An off-centre donor in a parabolic wire

The confinement has ω_x = 1 and ω_y = 1. In effective atomic units and without spin, H = ½p² + ½(x − 0.5)² + ½y² − 1/r. Enclose E, the lowest level with odd parity under y → −y and even parity under z → −z, in the 3D continuum.

Bounds, including intermediate ones, are rounded outwards (lower ones down, upper ones up), and each ε up to which W ≥ 0 is proved is rounded down. Gaps and percentages come from the printed numbers.

Expanded, H = H₀ − 1/r with H₀ = ½p² + ½ρ² − ½x + 0.125, where ρ² = x² + y². Its normal modes have Ω = 1 along x; Ω = 1 along y, with one quantum of 1 for the odd parity, and motion along z is free. So its spectrum in the sector starts at E₀ = 2.

Dropping the harmonic terms leaves the Coulomb level n = 2, so E ≥ −1/8. Giving 0.16p² to the attraction puts its level n = 2 at −0.125/0.32. Then H₀ − 0.16p² starts at 2·√0.68 ≥ 1.6492. Together, E ≥ 1.2585. From above, the trial function r e^(−λr) with nℓ, abs(m) = 2p, 1 has ⟨H⟩ = 0.5λ² − 0.5λ + 0.125 + 3/λ², and λ = 1.7 gives E ≤ 1.7581.

To prove E ≥ ε, show that H − ε has no negative eigenvalue. For a share t of the kinetic energy, write H − ε = [t(p² + λ²)/2 − 1/r] + W. The bracket is diagonal in the Sturmians, which are Coulomb functions with the common exponent λ and ⟨1/r⟩ = 1. Its entries are tλn − 1, with n = radial nodes + ℓ + 1, so only the first few are negative. If W ≥ 0, then W ≥ WP(PWP)⁻¹PW for any projector P (Aronszajn), and with P on a few Sturmians that leaves a finite matrix. For one function φ, with w = ⟨s, Wφ⟩ on each Sturmian s, the determinant changes sign, so that one negative eigenvalue is lifted, if ⟨φ, Wφ⟩ + Σw²/(tλn − 1) < 0. Sturmians left out of a table have w = 0.

Take t = 0.212, λ = 2 and ε = 1.342. Then H₀ − 0.106p² starts at 2·√0.788 ≥ 1.7753. That is at least ε + tλ²/2 = 1.766, so W ≥ 0. For the single Sturmian φ with nℓ, abs(m) = 2p, 1,
  Wφ = [3.152/r − 3.217 + ½ρ² − ½x]φ.
The table has each operator's element between s and φ at λ = 1. By scaling, w is their sum with the weights −3.217/2 = −1.6085, 0.5/2³ = 0.0625 and −0.5/2² = −0.125, plus 3.152 for s = φ.
s (nℓ, abs(m)) | overlap | ρ² | x | w | tλn − 1 | w²/(tλn − 1)
2p, 1 | 2 | 12 | 0 | 0.6850 | −0.152 | −3.087
3p, 1 | −1 | −18 | 0 | 0.4835 | 0.272 | 0.8595
3d, 2 | 0 | 0 | −3 | 0.3750 | 0.272 | 0.5170
4p, 1 | 0 | 18√10/5 | 0 | 0.7115 | 0.696 | 0.7273
4d, 2 | 0 | 0 | √6/2 | −0.1531 | 0.696 | 0.03368
4f, 1 | 0 | −8√15/5 | 0 | −0.3873 | 0.696 | 0.2155
5p, 1 | 0 | −6√5/5 | 0 | −0.1677 | 1.12 | 0.02511
5f, 1 | 0 | 2√30/5 | 0 | 0.1369 | 1.12 | 0.01673
The last column and ⟨φ, Wφ⟩ = 0.6850 add up to −0.0072 < 0. That lifts the bracket's only negative entry, so E ≥ 1.342.

Now P takes all Sturmians with n ≤ N. The upper bound is Rayleigh–Ritz's in the same shells, with its own λ, and both are checked in interval arithmetic.
N | functions | λ | t | lower | upper | gap/binding | seconds, given λ
2 | 1 | 1.9 | 0.23 | 1.339 | 1.76 | 0.73 | 0.04
3 | 3 | 2.6 | 0.143 | 1.366 | 1.58 | 0.37 | 0.03
4 | 7 | 2 | 0.2 | 1.388 | 1.485 | 0.17 | 0.04
6 | 22 | 3 | 0.106 | 1.413 | 1.438 | 0.044 | 0.04
8 | 50 | 3 | 0.104 | 1.4234 | 1.4293 | 0.010 | 0.09
11 | 125 | 3 | 0.103 | 1.42651 | 1.42725 | 0.0013 | 0.2
15 | 308 | 3 | 0.103 | 1.426925 | 1.426981 | 9.8e-5 | 1
18 | 525 | 3 | 0.103 | 1.4269566 | 1.4269654 | 1.5e-5 | 3
λ and t are only roughly tuned in each row, so a row can do worse than an earlier bound. The binding energy obeys 0.5730346 ≤ E₀ − E ≤ 0.5730434, and relative gaps use its lower end. The earlier lower bounds fall short of the best upper one by 271% (free atom), 29% (shared kinetic energy) and 15% (one-function projection).

Keeping only the lowest angular momenta, at N = 15 and the same λ, with t searched afresh:
max ℓ | its weight in ψ at N = 18 (uncertified) | lower | upper
1 | 0.8319 | 1.336 | 1.62
2 | 0.0709 | 1.383 | 1.515
3 | 0.0756 | 1.407 | 1.456
4 | 0.0082 | 1.416 | 1.444
5 | 0.0099 | 1.4219 | 1.4332

At N = 15 and λ = 3, a small t leaves more Sturmians with tλn < 1, and a large t makes W ≥ 0 fail sooner:
t | 1/(tλ) | W ≥ 0 is proved up to ε = | lower
0.01 | 33.3 | 1.9449 | none found
0.03 | 11.1 | 1.8347 | 1.42596
0.06 | 5.56 | 1.6690 | 1.42679
0.103 | 3.24 | 1.4307 | 1.426925
0.2 | 1.67 | 0.8888 | 0.888

The best Ritz function's moments (uncertified), with the first trial's in brackets, are ⟨1/r⟩ ≈ 0.696 (0.850), ⟨x²⟩ ≈ 0.612 (0.519), ⟨y²⟩ ≈ 1.34 (1.56), ⟨z²⟩ ≈ 1.39 (0.519) and ⟨x⟩ ≈ 0.398 (0).

Other levels, bounded the same way:
sector | level | lower | upper | level − E ≥ | ≤
even in y, even in z | 1 | 0.04264 | 0.04265 | −1.38433 | −1.38430
even in y, odd in z | 1 | 0.7129 | 0.7154 | −0.7141 | −0.7115
odd in y, odd in z | 1 | 1.754 | 1.765 | 0.327 | 0.339

The sector's lowest level of H + gx is concave in g, and its slope is the mean ⟨x⟩. So the chords between lower bounds at ±g and E ≤ 1.4269654 enclose that mean.
g | lower at g | lower at −g | mean ≥ | ≤
0.1 | 1.4626239 | 1.3830142 | 0.356 | 0.440
0.01 | 1.4308925 | 1.4229363 | 0.392 | 0.403
0.002 | 1.4277504 | 1.4261580 | 0.392 | 0.404